Solvable potentials from below for a quartic single well

(a) A particle on the line has H = −d²/dx² + V with V = x⁴/2 + x/4 (ħ²/2m = 1). E₀ < E₁ < … are its levels. Bound the first levels from below, each by its own solvable potential, and enclose the spacing E₁ − E₀.
(b) As in (a), with V = 2x⁴ + x/4.

Bounds are rounded outwards (lower ones down, upper ones up). Percentages and bounds on E₁ − E₀ come from the rounded numbers as printed.

(a) By the min–max principle, V ≥ V₀ + C everywhere puts each level at least C above the matching level of V₀. The best V₀ can differ for each n.

Level n = 0. The harmonic potential V₀ = 9x²/16 + 9x/32 has levels eₙ = (3/4)(2n + 1) − 9/256. Since
  V − V₀ + 3/16 = x⁴/2 − 9x²/16 − x/32 + 3/16 = (1/2)(x² − 7/12)² + (1/48)(x − 3/4)² + 13/2304 ≥ 0
min–max gives E₀ ≥ 183/256 − 3/16 = 135/256.

Level n = 1. The harmonic potential V₀ = 36x²/25 + 36x/125 has levels eₙ = (6/5)(2n + 1) − 9/625. Since
  V − V₀ + 9/8 = x⁴/2 − 36x²/25 − 19x/500 + 9/8 = (1/2)(x² − 29/20)² + (1/100)(x − 19/10)² + 753/20000 ≥ 0
min–max gives E₁ ≥ 2241/625 − 9/8 = 12303/5000.

Level n = 2. The harmonic potential V₀ = 16x²/9 + 8x/27 has levels eₙ = (4/3)(2n + 1) − 1/81. Since
  V − V₀ + 7/4 = x⁴/2 − 16x²/9 − 5x/108 + 7/4 = (1/2)(x² − 11/6)² + (5/648)(x − 3)² + 31x²/648 ≥ 0
min–max gives E₂ ≥ 539/81 − 7/4 = 1589/324.

Upper bounds. The eigenvalues of H on any two-dimensional subspace, its Ritz values, lie above E₀ and E₁ in turn. Take φ = e^(−2x²/3) and the orthogonal χ = xφ. Matrix elements are taken as (g, Hh) = ∫(g′h′ + Vgh). Averaging over the normalized φ², x is Gaussian with mean 0 and variance 3/8, so ⟨x⟩ = 0, ⟨x²⟩ = 3/8, ⟨x³⟩ = 0, ⟨x⁴⟩ = 27/64, ⟨x⁵⟩ = 0 and ⟨x⁶⟩ = 405/512. Then
  (φ, Hφ) = ⟨x⁴/2 + 16x²/9 + x/4⟩ = 27/128 + 2/3 = 337/384
  (φ, Hχ) = ⟨x⁵/2 + 16x³/9 + x²/4 − 4x/3⟩ = 3/32
  (χ, Hχ) = ⟨x⁶/2 + 16x⁴/9 + x³/4 − 8x²/3 + 1⟩ = 405/1024 + 3/4 − 1 + 1 = 1173/1024
  ‖χ‖² = ⟨x²⟩ = 3/8
The Ritz values solve (E − 337/384)(E − 391/128) = 3/128, so E₀ ≤ 755/384 − √((209/192)² + 3/128) < 0.87 and E₁ ≤ 755/384 + √((209/192)² + 3/128) < 3.07.

So 0.52 ≤ E₀ ≤ 0.87 and 2.46 ≤ E₁ ≤ 3.07, which gives 1.59 ≤ E₁ − E₀ ≤ 2.55. Numerically (not certified) the levels are 0.829, 3.014 and 5.916, so the lower bounds 0.52, 2.46 and 4.90 miss by 14%, 25% and 46% of the first spacing.

(b) Level n = 0. The harmonic potential V₀ = 16x²/9 + 8x/27 has levels eₙ = (4/3)(2n + 1) − 1/81. Since
  V − V₀ + 43/100 = 2x⁴ − 16x²/9 − 5x/108 + 43/100 = 2(x² − 9/20)² + (1/45)(x − 25/24)² + 23/25920 ≥ 0
min–max gives E₀ ≥ 107/81 − 43/100 = 7217/8100.

Level n = 1. The harmonic potential V₀ = 25x²/9 + 5x/18 has levels eₙ = (5/3)(2n + 1) − 1/144. Since
  V − V₀ + 1 = 2x⁴ − 25x²/9 − x/36 + 1 = 2(x² − 7/10)² + (1/45)(x − 5/8)² + 163/14400 ≥ 0
min–max gives E₁ ≥ 719/144 − 1 = 575/144.

Level n = 2. The harmonic potential V₀ = 4x² + 2x/15 has levels eₙ = 2(2n + 1) − 1/900. Since
  V − V₀ + 9/4 = 2x⁴ − 4x² + 7x/60 + 9/4 = 2(x² − 21/20)² + (1/5)(x + 7/24)² + 403/14400 ≥ 0
min–max gives E₂ ≥ 8999/900 − 9/4 = 3487/450.

Upper bounds. Take φ = e^(−9x²/8) and the orthogonal χ = xφ. Averaging over the normalized φ², x is Gaussian with mean 0 and variance 2/9, so ⟨x⟩ = 0, ⟨x²⟩ = 2/9, ⟨x³⟩ = 0, ⟨x⁴⟩ = 4/27, ⟨x⁵⟩ = 0 and ⟨x⁶⟩ = 40/243. Then
  (φ, Hφ) = ⟨2x⁴ + 81x²/16 + x/4⟩ = 8/27 + 9/8 = 307/216
  (φ, Hχ) = ⟨2x⁵ + 81x³/16 + x²/4 − 9x/4⟩ = 1/18
  (χ, Hχ) = ⟨2x⁶ + 81x⁴/16 + x³/4 − 9x²/2 + 1⟩ = 80/243 + 3/4 − 1 + 1 = 1049/972
  ‖χ‖² = ⟨x²⟩ = 2/9
The Ritz values solve (E − 307/216)(E − 1049/216) = 1/72, so E₀ ≤ 113/36 − √((371/216)² + 1/72) < 1.42 and E₁ ≤ 113/36 + √((371/216)² + 1/72) < 4.87.

So 0.89 ≤ E₀ ≤ 1.42 and 3.99 ≤ E₁ ≤ 4.87, which gives 2.57 ≤ E₁ − E₀ ≤ 3.98. Numerically (not certified) the levels are 1.331, 4.787 and 9.393, so the lower bounds 0.89, 3.99 and 7.74 miss by 13%, 23% and 48% of the first spacing.